Local energies of the spin-1 Heisenberg bond-alternating chain with single-ion anisotropy

Each cell n ∈ ℤ has spins aₙ and bₙ of length 1 (ħ = 1), and

H = Σₙ [aₙ·bₙ + 0.5 bₙ·aₙ₊₁ − (aᶻₙ)² − (bᶻₙ)²].

Bound the ground-state energy per cell, e, by Barta's inequality with Jastrow functions.

Bounds are rounded outwards (lower ones down, upper ones and ⟨H⟩ up), but values after ≈ are rounded to the nearest. Gaps come from the printed bounds.

Turning every aₙ by π about z leaves no positive off-diagonal element. The ground state is then nonnegative, so for any ψ > 0, e is an average of the local energy Hψ/ψ per cell over configurations, and at least its minimum. For spins of length s and z component m, put ψ = φ Π √binomial(2s, s + m). A step from m to m ± 1 then contributes s ∓ m in place of a square root. A pattern lists the sites in the order a₁, b₁, a₂, … and repeats. In patterns, +, 0 and − are m = 1, 0 and −1.

For φ = 1 the local energy is −0.5 on ++, −2.5 on +0, −6.5 on +−, −1.5 on 00, −3.5 on +++− and −4.5 on +0+−, and a search of all patterns finds nothing lower than −6.5.

For φ = Πₙ u^((aᶻₙ)² + (bᶻₙ)²), lowering aᶻₙ and raising bᶻₙ multiplies φ by u^(−2aᶻₙ + 2bᶻₙ + 2); lowering bᶻₙ and raising aᶻₙ₊₁, by u^(−2bᶻₙ + 2aᶻₙ₊₁ + 2) (with the values before the move).

pattern | local energy | at u = 5/3
++ | −0.5 | −0.5000
+0 | −2.5 | −2.5000
+− | −3.5 − 3u⁻² | −4.5800
00 | −1.5u² | −4.1667
+−00 | −2 − u⁻² − 0.5u² | −3.7489

Each piece of the local energy depends on at most two consecutive spins, so a configuration is a path through overlapping words, and the lowest is a cycle. The table shows a few, including the lowest from a search of them all, the pattern +−, so e ≥ −4.58.

For φ = Πₙ u^((aᶻₙ)² + (bᶻₙ)²) v^(aᶻₙbᶻₙ) w^(bᶻₙaᶻₙ₊₁), lowering aᶻₙ and raising bᶻₙ multiplies φ by u^(−2aᶻₙ + 2bᶻₙ + 2) v^(aᶻₙ − bᶻₙ − 1) w^(−bᶻₙ₋₁ + aᶻₙ₊₁); lowering bᶻₙ and raising aᶻₙ₊₁, by u^(−2bᶻₙ + 2aᶻₙ₊₁ + 2) v^(−aᶻₙ + bᶻₙ₊₁) w^(bᶻₙ − aᶻₙ₊₁ − 1).

pattern | local energy | at u = 6/5, v = 1/2, w = 5/7
++ | −0.5 | −0.5000
+0 | −1 − w − 0.5v | −1.9643
+− | −3.5 − 2u⁻²vw² − u⁻²v²w | −3.9783
00 | −u²v⁻¹ − 0.5u²w⁻¹ | −3.8880
++−− | −1.5 − u⁻²v⁻²w | −3.4841
+−00 | −1.5 − u⁻²v − 0.5v − 0.25(u²v⁻¹w⁻² + u²v⁻¹w²) | −3.8758
+−−+ | −2.5 − 2u⁻²vw⁻² | −3.8611

With words of four spins, the search finds no cycle below the pattern +−, so e ≥ −3119/784 ≈ −3.9783.

For φ = Πₙ u^((aᶻₙ)² + (bᶻₙ)²) v^(aᶻₙbᶻₙ) w^(aᶻₙaᶻₙ₊₁ + bᶻₙbᶻₙ₊₁) t^(bᶻₙaᶻₙ₊₁), lowering aᶻₙ and raising bᶻₙ multiplies φ by u^(−2aᶻₙ + 2bᶻₙ + 2) v^(aᶻₙ − bᶻₙ − 1) w^(−aᶻₙ₋₁ + bᶻₙ₋₁ − aᶻₙ₊₁ + bᶻₙ₊₁) t^(−bᶻₙ₋₁ + aᶻₙ₊₁); lowering bᶻₙ and raising aᶻₙ₊₁, by u^(−2bᶻₙ + 2aᶻₙ₊₁ + 2) v^(−aᶻₙ + bᶻₙ₊₁) w^(−bᶻₙ₋₁ + aᶻₙ − bᶻₙ₊₁ + aᶻₙ₊₂) t^(bᶻₙ − aᶻₙ₊₁ − 1).

pattern | local energy | at u = 15/11, v = 16/25, w = 20/17, t = 23/24
++ | −0.5 | −0.5000
+0 | −1 − w⁻²t − 0.5vw⁻² | −1.9236
+− | −3.5 − 2u⁻²vw⁻⁴t² − u⁻²v²w⁻⁴t | −3.9402
00 | −u²v⁻¹ − 0.5u²t⁻¹ | −3.8757
++−− | −1.5 − u⁻²v⁻²w⁴t | −3.9104
+−00 | −1.5 − u⁻²v − 0.5vw⁻² − 0.25(u²v⁻¹w⁻⁴t² + u²v⁻¹w⁴t⁻²) | −3.9387
+−−+ | −2.5 − 2u⁻²vw⁴t⁻² | −3.9358

With words of six spins, the search finds no cycle below the pattern +−, so e ≥ −3.9402.

A matrix-product state of bond dimension 32 gives e ≤ −3.831. Each row below optimizes one factor for every product of z components of its type and of even degree. Distances count places in the order above. The factors printed above were simplified, so a row of the same type can do better. A gap is the distance to −3.831 as a fraction of that bound's depth below the infinite-temperature energy of −4/3.

products | factors | e ≥ | gap | some lowest patterns | ⟨H⟩ in ψ | time
one site | 2 | −4.50001 | 27% | 00, −+ | −2.62499 | 0.01 s
pairs, distance ≤ 1 | 4 | −3.940 | 4.4% | −+, ++−−, +−00 | −3.443 | 0.02 s
pairs, distance ≤ 2 | 6 | −3.940 | 4.4% | +−, −+, ++−− | −3.213 | 0.01 s
pairs, distance ≤ 3 | 8 | −3.910 | 3.2% | +−, −+, ++−− | −3.490 | 0.1 s
degree ≤ 4, distance ≤ 1 | 6 | −3.913 | 3.3% | +−, 00, −+ | −3.485 | 0.02 s
degree ≤ 4, distance ≤ 2 | 16 | −3.901 | 2.8% | +−, 00, −+ | −3.345 | 0.05 s

So local energies and that state give −3.901 ≤ e ≤ −3.831. The lower bound comes from the optimized factors of the row “degree ≤ 4, distance ≤ 2”, by a separate certificate that is not printed. For comparison, locally translation-invariant density matrices on six spins give e ≥ −3.849 (1 s), a gap of 0.018, which is 3.9 times narrower than the 0.070 of local energies. Altogether, with those density matrices, −3.849 ≤ e ≤ −3.831.